Metropolis dynamics of an Ising chain with second-neighbour coupling

Each site of an infinite chain has a spin + or −. A configuration's weight has a factor 1/3 for each pair of equal neighbours and 1/2 for each equal pair at distance 2. Each site flips at the rate min(1, new weight/old weight). Bound the generator's gap Δ in equilibrium.

All bounds are rounded outwards (lower ones down, upper ones up), and the certificate's g − Σa is rounded down. The percentage width comes from the printed bounds, as does the percentage after “at least”, which is rounded down.

Minus the generator is H = Σhᵢ, where hᵢ flips site i (the dot), and is a projector times the sum g of its two rates:
context | + → − | − → + | g
++·++ | 1 | 1/36 | 37/36
++·+− −+·++ | 1 | 1/9 | 10/9
++·−+ +−·++ | 1 | 1/4 | 5/4
++·−− +−·+− −+·−+ −−·++ | 1 | 1 | 2
+−·−+ | 4/9 | 1 | 13/9
+−·−− −−·−+ | 1/9 | 1 | 10/9
−+·+− | 1 | 4/9 | 13/9
−+·−− −−·+− | 1/4 | 1 | 5/4
−−·−− | 1/36 | 1 | 37/36

Path coupling gives Δ ≥ κ if a one-site difference between two copies always heals faster, by κ, than it spreads. It spreads to a neighbour at the difference of that neighbour's two flip rates. The worst contexts, one for each net rate:
context | healing rate | spreading rates at offsets −2,−1,1,2 | net
+++−·−++− | 13/9 | 0, 8/9, 8/9, 3/4 | −13/12
++−+·−−++ | 5/4 | 1/12, 8/9, 3/4, 3/4 | −11/9
++−−·−++− | 10/9 | 3/4, 0, 8/9, 3/4 | −23/18
++−−·+−+− | 5/4 | 3/4, 3/4, 8/9, 1/3 | −53/36
+−−+·+−−+ | 13/9 | 3/4, 8/9, 8/9, 3/4 | −11/6
So it fails.

On 2 free sites (in parentheses) between fixed ones, the slowest blocks of H are
++(++,+−,−+,−−)++ (and 1 more with this spectrum): [[72,−36,−36,0], [−1,37,0,−36], [−1,0,37,−36], [0,−9,−9,18]]/36, characteristic polynomial x(36x − 37)(72x² − 254x + 217), eigenvalues 0, 37/36, (127 − √505)/72, (127 + √505)/72
++(++,+−,−+,−−)−+ (and 3 more with this spectrum): [[72,−36,−36,0], [−9,45,0,−36], [−4,0,20,−16], [0,−36,−36,72]]/36, characteristic polynomial x(x − 2)(36x² − 137x + 90), eigenvalues 0, 0.844, 2, 2.96
++(++,+−,−+,−−)−− (and 1 more with this spectrum): [[18,−9,−9,0], [−9,18,0,−9], [−1,0,2,−1], [0,−9,−9,18]]/9, characteristic polynomial x(x − 2)(9x² − 38x + 24), eigenvalues 0, (19 − √145)/9, 2, (19 + √145)/9
+−(++,+−,−+,−−)+− (and 1 more with this spectrum): [[72,−36,−36,0], [−16,32,0,−16], [−9,0,18,−9], [0,−36,−36,72]]/36, characteristic polynomial x(x − 2)(18x² − 61x + 33), eigenvalues 0, (61 − √1345)/36, 2, (61 + √1345)/36

On 3 free sites, the slowest blocks of H are
++(+++,++−,+−+,+−−,−++,−+−,−−+,−−−)+− (and 3 more with this spectrum): [[108,−36,−36,0,−36,0,0,0], [−4,76,0,−36,0,−36,0,0], [−1,0,73,−36,0,0,−36,0], [0,−9,−36,81,0,0,0,−36], [−1,0,0,0,73,−36,−36,0], [0,−4,0,0,−16,36,0,−16], [0,0,−9,0,−9,0,27,−9], [0,0,0,−36,0,−36,−36,108]]/36, eigenvalues 0, 0.720, 1.07, 2.13, 2.30, …
+−(+++,++−,+−+,+−−,−++,−+−,−−+,−−−)−+ (and 1 more with this spectrum): [[108,−36,−36,0,−36,0,0,0], [−9,54,0,−9,0,−36,0,0], [−16,0,48,−16,0,0,−16,0], [0,−36,−36,76,0,0,0,−4], [−9,0,0,0,54,−36,−9,0], [0,−36,0,0,−36,73,0,−1], [0,0,−36,0,−36,0,76,−4], [0,0,0,−36,0,−36,−36,108]]/36, eigenvalues 0, 0.735, (65 − √445)/36, 2.33, (65 + √445)/36, …

A short certificate, checked exactly, is M = 0.5{h₁,h₂} + 0.5{h₂,h₃} + {h₁,h₃} + ΣᵢΣ_P aᵢ(P) g(P) Pᵢ ≥ 0, where h = Σg(P) P, with one projector P for each context:
context | g | a₁, a₂, a₃ | g − Σa
++·++, −−·−− | 37/36 | 0.2, 0.2, 0.23 | 0.397
++·+−, −−·−+ | 10/9 | 0.35, 0.2, 0.17 | 0.391
++·−+, −−·+− | 5/4 | 0.1, 0.03, 0.73 | 0.39
++·−− | 2 | 0.65, 0.25, 0.71 | 0.39
+−·++, −+·−− | 5/4 | 0.73, 0.03, 0.1 | 0.39
+−·+− | 2 | 0.6, 0.41, 0.6 | 0.39
+−·−+ | 13/9 | 0.3, 0.48, 0.27 | 0.394
+−·−−, −+·++ | 10/9 | 0.2, 0.2, 0.32 | 0.391
−+·+− | 13/9 | 0.29, 0.48, 0.28 | 0.394
−+·−+ | 2 | 0.6, 0.4, 0.61 | 0.39
−−·++ | 2 | 0.65, 0.26, 0.7 | 0.39
The anticommutators have total weight 1 at each distance up to 2, as in H², and farther terms commute and have products ≥ 0. So the translates of M add up to at most H² − 0.39H, and Δ ≥ 0.39.

The transfer matrix on ++, +−, −+, −− is [[1,6,0,0], [0,0,3,2], [2,3,0,0], [0,0,6,1]]/6. From (12x² + 4x + 3)(12x² − 8x − 3) = 0 its top eigenvalue is (2 + √13)/6, with left vector (1, 2.303, 2.303, 1) and right (1, 0.7676, 0.7676, 1). Unrounded, these give P(+++) = 0.0322, P(++−) = 0.148, P(+−+) = 0.171, P(+−−) = 0.148, P(−++) = 0.148, P(−+−) = 0.171, P(−−+) = 0.148, P(−−−) = 0.0322, which add up to 1 before rounding.

Upper bounds. A test function Σₓe^(ikx)uₓ gives Δ ≤ f/S, its Dirichlet form over its variance, per site. Below, [w] is 1 where the string w occurs and 0 elsewhere. For u = spin at k = 2π/3, f sums probability × rate × |change|² over one direction of each move that contributes: ++(−→+)++ 0.0369 × 1/36 × 4; ++(−→+)+− 0.0425 × 1/9 × 4; ++(−→+)−+ 0.0567 × 1/4 × 4; ++(−→+)−− 0.0123 × 1 × 4; −+(−→+)++ 0.0425 × 1/9 × 4; −+(−→+)+− 0.0490 × 4/9 × 4; −+(−→+)− 0.0794 × 1 × 4; −(−→+)− 0.0322 × 1 × 4; +−(−→+)++ 0.0567 × 1/4 × 4; +−(−→+)+− 0.0653 × 1 × 4; −−(−→+)+ 0.0265 × 1 × 4. S is the Fourier sum of the covariances at all distances, and both come from unrounded values. The best few distinct bounds from each length of string, with k the best multiple of π/2 or π/3 for each u:
u | mean | covariance at distance 0, 1, … | k | S | f | Δ ≤
spin | 0 | 1.00, −0.277, −0.187 | 2π/3 | 1.826 | 1.105 | 0.606
[++] | 0.181 | 0.148, −0.000410, −0.0269 | π/2 | 0.215 | 0.276 | 1.29
[+−] | 0.319 | 0.217, −0.102, −0.0105 | 2π/3 | 0.4090 | 0.3822 | 0.935
[++−] | 0.148 | 0.126, −0.0220, −0.0220 | π/2 | 0.178 | 0.254 | 1.43
[+−+] | 0.171 | 0.142, −0.0292, 0.0197 | 2π/3 | 0.176 | 0.222 | 1.27
[+−−+] | 0.122 | 0.107, −0.0149, −0.0149, 0.0101 | 2π/3 | 0.160 | 0.213 | 1.34
Optimizing u on 3, 4, 5, 7, 9 sites (4, 8, 16, 64, 256 parameters, 0.4 s) gives Δ ≤ 0.591, 0.578, 0.5712, 0.5698, 0.5696 at k = 5π/8.

Lower bounds. Let εₘ be the least nonzero level of m consecutive terms with the worst fixed boundary. Terms more than 2 apart commute, so their products are ≥ 0, and ‖h‖ ≤ 2. Squaring the block and adding its translates, as Knabe did, then gives Δ ≥ (mεₘ − 2² × 2)/(m − 2), which no length below makes positive. More flexibly, a semidefinite program makes Σᵢⱼhᵢhⱼ/(m − |i − j|) − γΣhᵢ/m + Y⊗1 − 1⊗Y ≥ 0 on the block, where Y acts on the excited states of m − 1 terms, within each class of strings that they connect. Over all translates Y cancels and only distant products are missing, so H² ≥ γH and Δ ≥ γ.
m | largest matrix | εₘ ≥ | that boundary | unknowns in Y | γ | seconds
3 | 8 | 0.7197 | ++…+− | 96 | 0.459 | 0.05
4 | 16 | 0.6884 | +−…−+ | 448 | 0.515 | 0.1
5 | 32 | 0.6545 | +−…+− | 1920 | 0.556 | 1
6 | 64 | 0.6736 | ++…+− | 7936 | 0.5633 | 45
7 | 128 | 0.6405 | +−…−+ | – | not run | 0.09
8 | 256 | 0.6363 | +−…+− | – | not run | 0.4

What mattered at m = 5. Each version of that inequality is limited by a worst block state (uncertified), whose products at distance 0, 1, … add up to about the best γ, in units of its energy. With Y = 0 it has 14.7, 34.7, 1.2, 34.7, 14.7% of its energy on successive terms (averaged over degenerate states), whereas Y forces equal shares.
version | % of its energy in the leading contexts | products by distance | γ
Y = 0 | +−·−+: 13, −+·+−: 13, +−·+−: 12, −+·−+: 12, the rest: 50 | 1.504, −0.770, −0.380, 0.009, 0.002 | 0.366
no products beyond distance 2 | +−·+−: 14, −+·−+: 14, +−·−+: 12, −+·+−: 12, the rest: 48 | 1.545, −0.523, −0.517 | 0.505
full | +−·+−: 17, −+·−+: 17, +−·−+: 11, −+·+−: 11, the rest: 44 | 1.591, −0.525, −0.541, 0.021, 0.011 | 0.556

So 0.5633 ≤ Δ ≤ 0.5696, a width of 1.1% of the upper bound. The level ε₈ exceeds Δ by at least 11%.